Weighted cluster bounds for the ionic Hubbard model on the square bilayer at n = 3/2

Spin-½ electrons move on an infinite two-dimensional lattice with sites A, B, C and D in each cell. Each cell's bonds, with the far end's cell offset in brackets, are of two types:
  α: A–C, B–D, C–A(1,0), D–B(1,0), C–A(0,1), D–B(0,1), C–A(1,1), D–B(1,1)
  β (between the layers): A–B, C–D
Each site has five bonds.

  H = −Σ_bonds t T_ij + Σ_sites [U d_i + ε n_i],

with T_ij = Σ_σ (c†_iσ c_jσ + h.c.), n_i = n_i↑ + n_i↓ and d_i = n_i↑ n_i↓. Here t = 1 and U = 1; ε = −2 on A and D; ε = 2 on B and C. There are n = 3/2 electrons per site, or 6 per cell, and e is the ground-state energy per site. How well do clusters of 2 to 8 sites, and stars, bound e from below?

Bounds are rounded outwards (lower ones down, upper ones up), and levels are rounded down unless marked “about”. Unless stated otherwise, gaps and percentages come from the printed numbers.

Single bonds. Sharing each site's terms equally among its bonds writes H − μ Σ n_i, with μ = 6, as a sum of two-site operators h.
  α, 8 per cell (1 = A, 2 = C): h = −T_12 + 0.2(d_1 + d_2) − 1.6 n_1 − 0.8 n_2. Its covalent and two ionic singlets form [[−2.4, −√2, −√2], [−√2, −3, 0], [−√2, 0, −1.4]]. With N = 0 to 4 electrons the lowest levels are 0, −1.2 − 0.2√29 ≥ −2.2771, −4.4432, −3.4 − 0.2√29 ≥ −4.4771 and −4.4.
  β, 2 per cell (1 = A, 2 = B): the same h as α.
A cell has ⟨Σ n_i⟩ = 6, so e ≥ [8 × (−4.4771) + 2 × (−4.4771) + 6 × 6]/4 ≥ −2.1928.

Stars. Give each site its own terms, with μ = 3, and half of each of its bonds. Its neighbours then enter through a single orbital 2, with hopping ½√(Σt²).
  A and D: Σt² = 5 × 1², so h = −√1.25 T_12 + d_1 − 5 n_1, with lowest levels 0, −2.5 − 0.5√30 ≥ −5.2387, −9.5790, −7 − 0.5√21 ≥ −9.2913 and −9 for N = 0 to 4.
  B and C: Σt² = 5 × 1², so h = −√1.25 T_12 + d_1 − n_1, with lowest levels 0, −0.5 − 0.5√6 ≥ −1.7248, −3.0443, −1 − 0.5√5 ≥ −2.1181 and −1 for N = 0 to 4.
So e ≥ [2 × (−9.5790) + 2 × (−3.0443) + 3 × 6]/4 ≥ −1.8117.

Upper bounds come from trial states. Uncorrelated sites, filled at random so as to minimize just the on-site terms, have energy −0.5. A Hartree–Fock state with no appreciable local spins and about equal densities on equivalent sites gives e ≤ −1.1875. Separate strips holding 4/5 of the bonds, in matrix-product states of bond dimension 50, give e ≤ −1.0246. A gap is the distance from a lower bound to −1.1875, relative to the energy −0.5 + 1.1875 = 0.6875 gained over the uncorrelated sites.

Anderson's clusters. Averaging a ground state over the lattice's symmetries keeps its energy and gives equivalent terms equal means. The equivalent sites are A ~ D and B ~ C. So if a cluster operator h has the same total coefficient, for each type of term, as one cell of H − μ Σ n_i, then 4e − 6μ = ⟨h⟩, which is at least the lowest level λ of h over all sectors of particle number and Sᶻ. Each bound has its own best μ, and a cluster's means refer to a mixture of the lowest states of h with the right density. The table gives the lower bound on e when each total is shared equally, and when the shares are optimized. Sites are named by position, so B10 is site B of cell (1,0).
row | sites | shape | bonds | largest sector | equal weights | optimized | gap | seconds
(a) | A00 B00 C00 | path | 1α 1β | 9 | −2.4800 | −2.1312 | 137% | <0.1
(b) | A00 B00 C00 D00 | 4-ring | 2α 2β | 36 | −2.1292 | −2.1292 | 137% | <0.1
(c) | A00 C00 D00 A01 | star | 2α 1β | 36 | −2.2172 | −2.1287 | 137% | <0.1
(d) | A00 B00 C00 D00 A01 | 4-ring, one dangling site | 3α 2β | 100 | −2.0713 | −2.0194 | 121% | 0.1
(e) | A00 C00 D00 A01 A10 | star | 3α 1β | 100 | −2.1401 | −2.1252 | 136% | <0.1
(f) | A00 B00 C00 D00 A01 B01 | two 4-rings | 4α 3β | 400 | −1.9379 | −1.8177 | 92% | 0.3
(g) | A00 C00 D00 A01 A10 A11 | star | 4α 1β | 400 | −2.0905 | −2.0905 | 131% | 0.1
(h) | C00 D00 A01 B01 C01 D01 A11 | three 4-rings | 6α 3β | 1225 | −1.7913 | −1.7234 | 78% | 0.7
(i) | A00 B00 C00 D00 A01 A10 A11 | 4-ring, three dangling sites | 5α 2β | 1225 | −1.9736 | −1.8826 | 101% | 0.7
(j) | C00 D00 A01 B01 C01 D01 A11 B11 | six 4-rings | 8α 4β | 4900 | −1.6805 | −1.6805 | 72% | 1
(k) | A00 B00 C00 D00 A01 A10 A11 B11 | two 4-rings, two dangling sites | 6α 3β | 4900 | −1.9426 | −1.7642 | 84% | 3
With equal weights (e), (g), (i) and (k) each lose to some smaller cluster. At equal size, optimized (c) beats (b) despite having fewer bonds.

Number the sites as listed, from 1. Row (a) has bonds α 13, β 12. Its optimized weights, at μ = 6.08, round to
  h = −8 T_13 − 2 T_12 + 2 d_1 + 0.69 d_2 + 1.31 d_3 − 16.16 n_1 − 1.8 n_2 − 6.36 n_3.
With 0, 1, 2, … electrons the lowest levels are about 0.00, −20.80, −40.42, −42.90, −45.004, −45.006, −44.64. The proved minimum gives e ≥ [−45.0062 + 6.08 × 6]/4 ≥ −2.1316. A separate certificate, not shown, has less rounded coefficients, and its own minimum over all particle numbers gives −2.1312.

Row (d) has bonds α 13 24 35, β 12 34. Its optimized weights, at μ = 4.46, round to
  h = −4.37 T_13 − 1.05 T_24 − 2.58 T_35 − 1.28 T_12 − 0.72 T_34 + 1.37 d_1 + 0.32 d_4 + 0.31 d_5 + 0.38 d_2 + 1.62 d_3 − 8.25 n_1 − 1.56 n_4 − 3.11 n_5 − 0.43 n_2 − 4.49 n_3.
The levels are about 0.00, −11.51, −22.33, −26.59, −30.66, −32.76, −34.67, −34.835, −34.838, −33.38, −31.68. The proved minimum gives e ≥ [−34.8385 + 4.46 × 6]/4 ≥ −2.0197. A separate certificate with less rounded coefficients gives −2.0194.

Row (f) has bonds α 13 24 35 46, β 12 34 56. Its optimized weights, at μ = 4.14, round to
  h = −0.79(T_13 + T_35)/2 − 7.21(T_24 + T_46)/2 − 1.02(T_12 + T_56)/2 − 0.98 T_34 − 0.23(d_1 + d_5)/2 + 2.23 d_4 + 2.12(d_2 + d_6)/2 − 0.12 d_3 − 0.22(n_1 + n_5)/2 − 12.06 n_4 − 4.17(n_2 + n_6)/2 − 0.11 n_3.
The levels are about 0.00, −14.27, −26.99, −29.11, −30.81, −31.44, −32.102, −32.114, −32.112, −32.111, −32.111, −30.73, −29.12. The proved minimum gives e ≥ [−32.1140 + 4.14 × 6]/4 = −1.8185. A separate certificate with less rounded coefficients gives −1.8177.

Row (h) has bonds α 13 17 24 35 46 57, β 12 34 56. In its certificate, at μ = 3.39, h is the sum over rows of the coefficient times the average of the operators.
operators | equal share | mean at equal shares (uncertified) | optimized coefficient, rounded
T_ij on α bonds, total −8:
  T_13, T_35 | 1/3 | 0.87 | −4.4
  T_17, T_57 | 1/3 | 0.88 | −2.51
  T_24, T_46 | 1/3 | 0.88 | −1.09
T_ij on β bonds, total −2:
  T_12, T_56 | 2/3 | 0.20 | −1.13
  T_34 | 1/3 | 0.40 | −0.87
d_i on A and D, total 2:
  d_2, d_6 | 1/2 | 0.80 | −0.35
  d_3 | 1/4 | 0.69 | 1.63
  d_7 | 1/4 | 0.70 | 0.72
d_i on B and C, total 2:
  d_1, d_5 | 2/3 | 0.46 | 1.95
  d_4 | 1/3 | 0.21 | 0.05
n_i on A and D, total −10.78:
  n_2, n_6 | 1/2 | 1.79 | −1.15
  n_3 | 1/4 | 1.67 | −6.72
  n_7 | 1/4 | 1.67 | −2.91
n_i on B and C, total −2.78:
  n_1, n_5 | 2/3 | 1.39 | −2.16
  n_4 | 1/3 | 1.03 | −0.62
The levels are about 0.00, −8.30, −15.64, −19.02, −21.91, −23.26, −24.57, −25.85, −27.08, −27.214, −27.232, −27.235, −27.233, −25.29, −23.12. The proved minimum gives e ≥ [−27.2354 + 3.39 × 6]/4 ≥ −1.7239. A separate certificate with less rounded coefficients gives −1.7234. Equal weights let ⟨n_1⟩ exceed ⟨n_4⟩ by 0.36, and the optimum brings both to about 1.28.

Reweighting (h) gains 0.0679, or 11% of its gap at equal weights. By the unrounded bounds of separate runs, reweighting only n_i gives 81% of that gain, only d_i gives 72% and only T_ij gives 9%. Reweighting all but n_i gives 88%, all but d_i gives 89% and all but T_ij gives 88%.

The gap 0.5359 of (h) splits among the terms of H by the difference of their uncertified means:
term | coefficient per site | mean in the bound | in the best trial state | part of the gap
T_ij on α bonds | −2 | 0.8546 | 0.4954 | 0.718
T_ij on β bonds | −0.5 | 0.2506 | 0.4292 | −0.089
d_i on A and D | 0.5 | 0.7403 | 0.7941 | 0.027
d_i on B and C | 0.5 | 0.3784 | 0.3707 | −0.004
n_i on A and D | −1 | 1.7242 | 1.7823 | −0.058
n_i on B and C | 1 | 1.2759 | 1.2177 | −0.058

Result: −1.6805 ≤ e ≤ −1.1875, a gap of 72%. The lower bound comes from row (j), by a separate certificate that is not shown.